How a Zeeman field on C4 polarizes the rest of thiophenol

Thiophenol, C₆H₆S, has the SMILES Sc1ccccc1, whose order numbers its heavy atoms. It is held planar, with these (y, z) in Å: S1 (−0.11, 2.84), C2 (−0.06, 1.10), C3 (−1.28, 0.41), C4 (−1.31, −0.98), C5 (−0.13, −1.71), C6 (1.09, −1.03), C7 (1.12, 0.36), H on S1 (1.21, 3.04). The other hydrogens lie on the outer bisectors, with C–H = 1.09 Å. Ĥ is the Coulomb Hamiltonian of 8 π electrons (50 more are frozen) in 7 orbitals: π₁² π₂² π₃² π₄² of Hartree–Fock (RHF) in cc-pVDZ, and the 3 virtual π combinations closest to the STO-3G space. Its rounded integrals define a finite-basis problem, not the continuum one. Energies are in Eh, with totals counted from E(RHF) = −628.248 Eh. The Fock levels are π₁ −0.523 (24% on C2), π₂ −0.417 (52% on S1), π₃ −0.344 (27% on C7), π₄ −0.303 (35% on S1), π₅ 0.233, π₆ 0.237 (33% on C4) and π₇ 0.461. Percentages are uncertified weights of orbitals on atoms and, below, of vectors in excitations i → a of the RHF determinant (only the largest are listed).

ψ is the lowest of 490 ¹A′ states (in Cs), with energy E₀. Let O_b be the π spin S_z on atom b, in Löwdin-orthogonalized projections of the valence STO-3G functions. Adding −εO_a to Ĥ, where a is C4, changes ⟨O_b⟩ by εR_b to first order. Bound R_b, first when b is C2. Bounds are rounded outwards. Widths are taken from the printed bounds; other table entries, intermediate steps and diagnostics use unrounded values.

As an exception, the self-response's ratio to the uncoupled one comes from the printed numbers. Its range is rounded outwards.

R_b = 2⟨f|K⁻¹|g⟩, where K = Ĥ − E₀, and f and g are O_aψ and O_bψ, both triplets. An untimed diagonalization, then verified, supplies ψ and the gap in K ⪰ Δ for each symmetry in which f has a part:
symmetry | states | lowest state | Δ | f consists of | ‖f‖ | ‖g‖ | ⟨f, g⟩
³A′ | 588 | 31% π₄ → π₅ | 0.191 | 32% π₃ → π₆ and 15% π₃ → π₇ | 0.3972 | 0.3947 | 0.015

For any x and y, with residuals r = f − Kx and s = g − Ky, J = ⟨f, y⟩ + ⟨x, s⟩ is off by ⟨r|K⁻¹|s⟩. As ‖2K⁻¹ − 1/Δ‖ ≤ 1/Δ, R_b lies in 2J + (⟨r, s⟩ ± ‖r‖‖s‖)/Δ (Barnsley–Robinson). With x = y = 0 this is (0.01501 ± 0.3972×0.3947)/0.191 ≈ [−0.75, 0.90]. Taking x = f/ω, with f's mean excitation energy ω = 0.297, and y likewise, gives 0.1967 + (0.01007 ± 0.1625×0.1769)/0.191 ≈ [0.09, 0.40]. Later rows make J stationary in larger spaces: the span of O_cψ over all atoms c, or excitations of the determinant. Widths are relative to the uncertified R_b = 0.275.
x and y | dimension | ms | 2J | centre shift | ± | R_b | relative width | R_a
x = y = 0 | 0 | 2 | 0 | 0.079 | 0.821 | [−0.75, 0.90] | 600% | [0.00, 1.66]
x ∝ f, y ∝ g | 1 | 2 | 0.197 | 0.053 | 0.151 | [0.09, 0.40] | 113% | [1.06, 1.35]
span of all O_cψ | 6 | 2 | 0.212 | 0.088 | 0.135 | [0.16, 0.44] | 102% | [1.09, 1.38]
singles | 12 | 3 | 0.205 | 0.18 | 0.612 | [−0.23, 1.00] | 447% | [0.87, 2.13]
up to doubles | 96 | 3 | 0.17 | 0.217 | 0.534 | [−0.15, 0.93] | 393% | [0.96, 2.06]
up to triples | 312 | 5 | 0.2738 | 0.0097 | 0.0497 | [0.233, 0.334] | 37% | [1.181, 1.282]
up to quadruples | 510 | 8 | 0.272 | 0.0161 | 0.0237 | [0.264, 0.312] | 17% | [1.188, 1.237]
up to quintuples | 582 | 10 | 0.2752094 | 0.00002 | 0.0000243 | [0.275205, 0.275254] | 0.018% | [1.193067, 1.193087]

The 6 vectors made from the correlated ψ give an interval 3.9 times narrower than the 96 excitations of the determinant.

For all atoms, beside the uncertified sum over uncoupled RHF orbitals:
b | bonds from C4 | ⟨f, g⟩ | uncoupled | x ∝ f, y ∝ g | span of all O_cψ | up to quintuples | first of all the trial spaces to fix the sign
C4 | 0 | 0.1578 | 0.362 | [1.06, 1.35] | [1.09, 1.38] | [1.193067, 1.193087] | x ∝ f, y ∝ g
C3 | 1 | −0.0822 | −0.152 | [−0.83, −0.53] | [−0.86, −0.57] | [−0.680709, −0.680682] | x ∝ f, y ∝ g
C5 | 1 | −0.0796 | −0.146 | [−0.80, −0.50] | [−0.83, −0.54] | [−0.655013, −0.654985] | x ∝ f, y ∝ g
C2 | 2 | 0.0150 | 0.004 | [0.09, 0.40] | [0.16, 0.44] | [0.275205, 0.275254] | x ∝ f, y ∝ g
C6 | 2 | 0.0158 | 0.005 | [0.13, 0.42] | [0.17, 0.46] | [0.291477, 0.291496] | x ∝ f, y ∝ g
S1 | 3 | 0.0010 | −0.0003 | [−0.008, 0.042] | [0.002, 0.045] | [0.021929, 0.021947] | span of all O_cψ
C7 | 3 | −0.0277 | −0.073 | [−0.57, −0.27] | [−0.62, −0.33] | [−0.446051, −0.446023] | x ∝ f, y ∝ g

Alternation of the sign with the number of bonds provably fails at S1. By the best bounds on R_a, the self-response is 3.29 to 3.30 times the uncoupled one.